Two-electron density-matrix bounds for BeF⁺, (8e, 8o)

The bond length is set to 1.36 Å. H is the Coulomb Hamiltonian of 8 electrons in the 8 natural orbitals of a ¹A₁ CASSCF/cc-pVDZ solution, with 2 inner orbitals (2 a₁) kept full. This finite model is defined by its integrals in double precision, and its lower bounds say nothing about the continuum.

Orbitals (C2v labels; outer means beyond the valence shells):
1 (a₁): F 2sσ
2 (a₁): F 2pσ
3 (b₁), 4 (b₂): F 2pπ
5 (b₁), 6 (b₂): partly outer F pπ
7 (a₁): partly outer F pσ
8 (a₁): outer F sσ

The determinant Φ with occupations |22220000⟩ lies at −113.7775 hartree. E is H's lowest singlet eigenvalue, in millihartree (mEh) from there, and −E will be called the correlation energy. How closely does each positivity condition bound E, and what does it forbid?

Energy bounds are rounded outwards (lower ones down, upper ones up). The gaps and percentages that follow come from the printed numbers, and are rounded down where marked ≥.

⟨H⟩ is linear in the one- and two-electron density matrices (the moments), so its minimum under conditions that every state obeys is a lower bound, here certified in interval arithmetic. The minimizing moments are called the optimum. With annihilators a, occupations n = a†a and their total N, ⟨B†B⟩ ≥ 0 for any linear combination B of monomials aa (D), a†a† (Q) or a†a (G). For aaa (T1) or a†aa (T2), the three-electron terms cancel in ⟨B†B + BB†⟩ ≥ 0. The moments are spin-invariant, and obey the sum rules ⟨X(N − 8)⟩ = ⟨XS_z⟩ = 0 for X = 1 or a†a. So the 8 electrons form 10 singlet and 18 triplet pairs, as do the 8 holes. The 352 distinct moments fill blocks of these sizes.
operators | A₁ | A₂ | B₁ | B₂
D, Q, spin 0 | 16 | 4 | 8 | 8
D, Q, spin 1 | 8 | 4 | 8 | 8
G, spin 0 | 24 | 8 | 16 | 16
G, spin 1 | 24 | 8 | 16 | 16
T1, spin 1/2 | 52 | 32 | 42 | 42
T1, spin 3/2 | 12 | 16 | 14 | 14
T2, spin 1/2 | 160 | 96 | 128 | 128
T2, spin 3/2 | 64 | 48 | 56 | 56

H couples Φ by V = 284 mEh to a function with occupations |22111100⟩ that lies Δ = 2642 above it, so those two alone reach about Δ/2 − √(V² + Δ²/4) = −30. Full CI (492 ¹A₁ functions) gives a state Ψ with the leading weights |22220000⟩ 0.962, |22111100⟩ 0.0061, |21121010⟩ 0.0056, |21210110⟩ 0.0056, |22022000⟩ 0.0038, |22200200⟩ 0.0038 and occupations 1.991, 1.978, 1.976, 1.976, 0.023, 0.023, 0.022, 0.009. Ψ proves E ≤ −141.833 and is numerically exact, so a lower bound's gap to that is its own slack. Among cheaper upper bounds, CISD (51 functions) gives −134.6, CISDT (159 functions) gives −135.4 and CISDTQ (333 functions) gives −141.57.

In the ladder, Pauli caps each spin orbital at one electron. An eigenvalue is the least value of a condition's mean square over B with coefficients of norm 1, and the last column has those below −10⁻⁵ of the next two conditions, at each optimum.
conditions | E ≥ | gap | gap over −E | seconds | eigenvalues
D | −5538 | 5396.167 | 3805% | 0.09 | Q −2.1, G −7.4
D+Pauli | −3163 | 3021.167 | 2130% | 0.09 | Q −1.0, G −5.4
DQ | −1069 | 927.167 | 654% | 0.1 | G −1.4, T1 −0.20
DG | −155.90 | 14.067 | 9.9% | 0.2 | Q −0.021, T1 −0.018
DQG | −149.42 | 7.587 | 5.3% | 0.2 | T1 −0.0032, T2 −0.0043
DQG+T1 | −145.18 | 3.347 | 2.4% | 0.5 | T2 −0.00069
DQG+T2 | −142.198 | 0.365 | 0.26% | 2.4 | –
DQG+T1+T2 | −142.198 | 0.365 | 0.26% | 2.5 | –

D alone lets orbital 1 [F 2sσ] hold 3.81 electrons, and Pauli closes 44% of the D gap.

The D+Pauli optimum violates Q, for example on orbitals 1 [F 2sσ] and 2 [F 2pσ]. Take B₁ = a†₁↑a†₁↓ and B₂ = a†₂↑a†₂↓.
rounded mean of | Ψ | D+Pauli
B₁†B₁ = (1−n₁↑)(1−n₁↓) = 1 − n₁↑ − n₁↓ + n₁↑n₁↓ | 0.001 | 1.037
B₂†B₂ = (1−n₂↑)(1−n₂↓) = 1 − n₂↑ − n₂↓ + n₂↑n₂↓ | 0.004 | 1.031
B₁†B₂ = a₁↓a₁↑a†₂↑a†₂↓ = a†₂↑a†₂↓a₁↓a₁↑ | 0.001 | −2.028
In the last column the cross term's size exceeds the Cauchy–Schwarz limit √(1.037×1.031) = 1.034. For B = B₁ + B₂, ⟨B†B⟩ = 1.037 + 1.031 − 2×2.028 = −1.988, against 0.007 in Ψ. In all, Q closes 69% of the D+Pauli gap. Imposing this 2×2 block alone gives E ≥ −3025, or 6.6% of the gain from Q. All of Q on these 2 orbitals gives E ≥ −2798, or 17% of that gain.

The DQ optimum violates G, for example on orbitals 3, 4 [F 2pπ] and 5, 6 [partly outer F pπ]. Take B₁ = a†₅↓a₃↓, B₂ = a†₆↑a₄↑ and B₃ = a†₃↑a₅↑.
rounded mean of | Ψ | DQ
B₁†B₁ = n₃↓(1−n₅↓) = n₃↓ − n₃↓n₅↓ | 0.987 | 0.919
B₂†B₂ = n₄↑(1−n₆↑) = n₄↑ − n₄↑n₆↑ | 0.987 | 0.919
B₃†B₃ = (1−n₃↑)n₅↑ = n₅↑ − n₃↑n₅↑ | 0.011 | 0.081
B₁†B₂ = a†₃↓a₅↓a†₆↑a₄↑ = −a†₃↓a†₆↑a₅↓a₄↑ | 0.007 | 0.001
B₁†B₃ = a†₃↓a₅↓a†₃↑a₅↑ = a†₃↑a†₃↓a₅↓a₅↑ | −0.063 | −0.290
B₂†B₃ = a†₄↑a₆↑a†₃↑a₅↑ = a†₃↑a†₄↑a₆↑a₅↑ | −0.033 | −0.273
For B = B₁ + B₂ + 3B₃, the last column gives ⟨B†B⟩ = 0.919 + 0.919 + 9×0.081 + 2×0.001 − 6×0.290 − 6×0.273 = −0.809, against 1.511 in Ψ. In all, G closes 99.2% of the DQ gap. Imposing this 3×3 block alone gives E ≥ −1047, or 2.4% of the gain from G. All of G on these 4 orbitals gives E ≥ −883, or 20% of that gain.

The DG optimum violates Q, for example on orbitals 2 [F 2pσ] and 7 [partly outer F pσ]. Take B₁ = a†₇↑a†₇↓ and B₂ = a†₂↑a†₂↓.
rounded mean of | Ψ | DG
B₁†B₁ = (1−n₇↑)(1−n₇↓) = 1 − n₇↑ − n₇↓ + n₇↑n₇↓ | 0.9821 | 0.9826
B₂†B₂ = (1−n₂↑)(1−n₂↓) = 1 − n₂↑ − n₂↓ + n₂↑n₂↓ | 0.0040 | 0.0021
B₁†B₂ = a₇↓a₇↑a†₂↑a†₂↓ = a†₂↑a†₂↓a₇↓a₇↑ | −0.0594 | −0.0666
In the last column the cross term's size exceeds the Cauchy–Schwarz limit √(0.9826×0.0021) = 0.0454. For B = B₁ + 11B₂, ⟨B†B⟩ = 0.9826 + 121×0.0021 − 22×0.0666 = −0.2285, against 0.1593 in Ψ. In all, Q closes 46% of the DG gap. Imposing this 2×2 block alone gives E ≥ −155.74, or 2.5% of the gain from Q. All of Q on these 2 orbitals gives E ≥ −155.73, or 2.6% of that gain.

The DQG optimum violates T1, for example on orbitals 2 [F 2pσ] and 7 [partly outer F pσ]. For B = a₇↑a₂↓a₂↑ (braces are anticommutators), {B†, B} = n₂↑n₂↓n₇↑ + (1−n₂↑)(1−n₂↓)(1−n₇↑) = 1 − n₂↑ − n₂↓ − n₇↑ + n₂↑n₂↓ + n₂↑n₇↑ + n₂↓n₇↑ has the mean 0.0007 in Ψ, but −0.0006 in that optimum. In all, T1 closes 56% of the DQG gap. Imposing this inequality alone gives E ≥ −149.40, or 0.5% of the gain from T1. All of T1 on these 2 orbitals gives E ≥ −149.40, or 0.5% of that gain.

The DQG optimum violates T2, for example on orbitals 2 [F 2pσ], 3 [F 2pπ], 5 [partly outer F pπ] and 7 [partly outer F pσ]. Take B₁ = a†₃↓a₂↓a₂↑ and B₂ = a†₅↓a₇↓a₂↑.
rounded mean of | Ψ | DQG
{B₁†, B₁} = n₂↑n₂↓(1−n₃↓) + (1−n₂↑)(1−n₂↓)n₃↓ = n₃↓ + n₂↑n₂↓ − n₂↑n₃↓ − n₂↓n₃↓ | 0.01235 | 0.01073
{B₂†, B₂} = n₂↑(1−n₅↓)n₇↓ + (1−n₂↑)n₅↓(1−n₇↓) | 0.00779 | 0.00711
{B₁†, B₂} = [n₂↑ + (1−n₂↑)]a†₂↓a†₅↓a₇↓a₃↓ = a†₂↓a†₅↓a₇↓a₃↓ | 0.00901 | 0.00929
In the last column the cross term's size exceeds the Cauchy–Schwarz limit √(0.01073×0.00711) = 0.00873. For B = B₁ − B₂, ⟨B†B + BB†⟩ = 0.01073 + 0.00711 − 2×0.00929 = −0.00074, against 0.00212 in Ψ. In all, T2 closes 95% of the DQG gap. Imposing this 2×2 block alone gains next to nothing. All of T2 on these 4 orbitals gives E ≥ −149.37, or 0.7% of the gain from T2.

T2 closes 89% of the DQG+T1 gap. Its eigenvalue −0.00069 at that optimum belongs to B = 0.31 a†₅↑a₈↑a₃↑ + 0.31 a†₆↑a₈↑a₄↑ − 0.23 a†₇↑a₈↑a₂↑ − 0.22 a†₃↑a₅↑a₁↑ − 0.22 a†₄↑a₆↑a₁↑ + …

The optima's moments, here and above, are uncertified. In this selection, n with no arrow counts both spins, and S is an orbital's spin.
rounded mean of | Ψ | DQG+T1+T2 | DQG+T1 | DQG | DQ
n₁ | 1.991 | 1.991 | 1.991 | 1.989 | 1.838
n₂ | 1.978 | 1.978 | 1.977 | 1.977 | 1.839
n₃, n₄ | 1.976 | 1.976 | 1.975 | 1.975 | 1.838
n₅, n₆ | 0.023 | 0.024 | 0.025 | 0.025 | 0.162
n₇ | 0.022 | 0.022 | 0.023 | 0.023 | 0.161
n₈ | 0.009 | 0.010 | 0.010 | 0.011 | 0.163
a†₅↑a†₅↓a₃↓a₃↑ | −0.063 | −0.063 | −0.064 | −0.059 | −0.290
a†₇↑a†₇↓a₂↓a₂↑ | −0.059 | −0.060 | −0.060 | −0.056 | −0.267
a†₈↑a†₈↓a₁↓a₁↑ | −0.024 | −0.024 | −0.023 | −0.011 | −0.287
S₃·S₅ | −0.009 | −0.009 | −0.010 | −0.010 | −0.002
S₂·S₇ | −0.009 | −0.009 | −0.009 | −0.009 | 0.000

So −142.198 ≤ E ≤ −141.833. CISD provably holds at least 134.6/149.42 ≥ 90.0% of the correlation energy by DQG, and 134.6/142.198 ≥ 94.6% by DQG+T1+T2.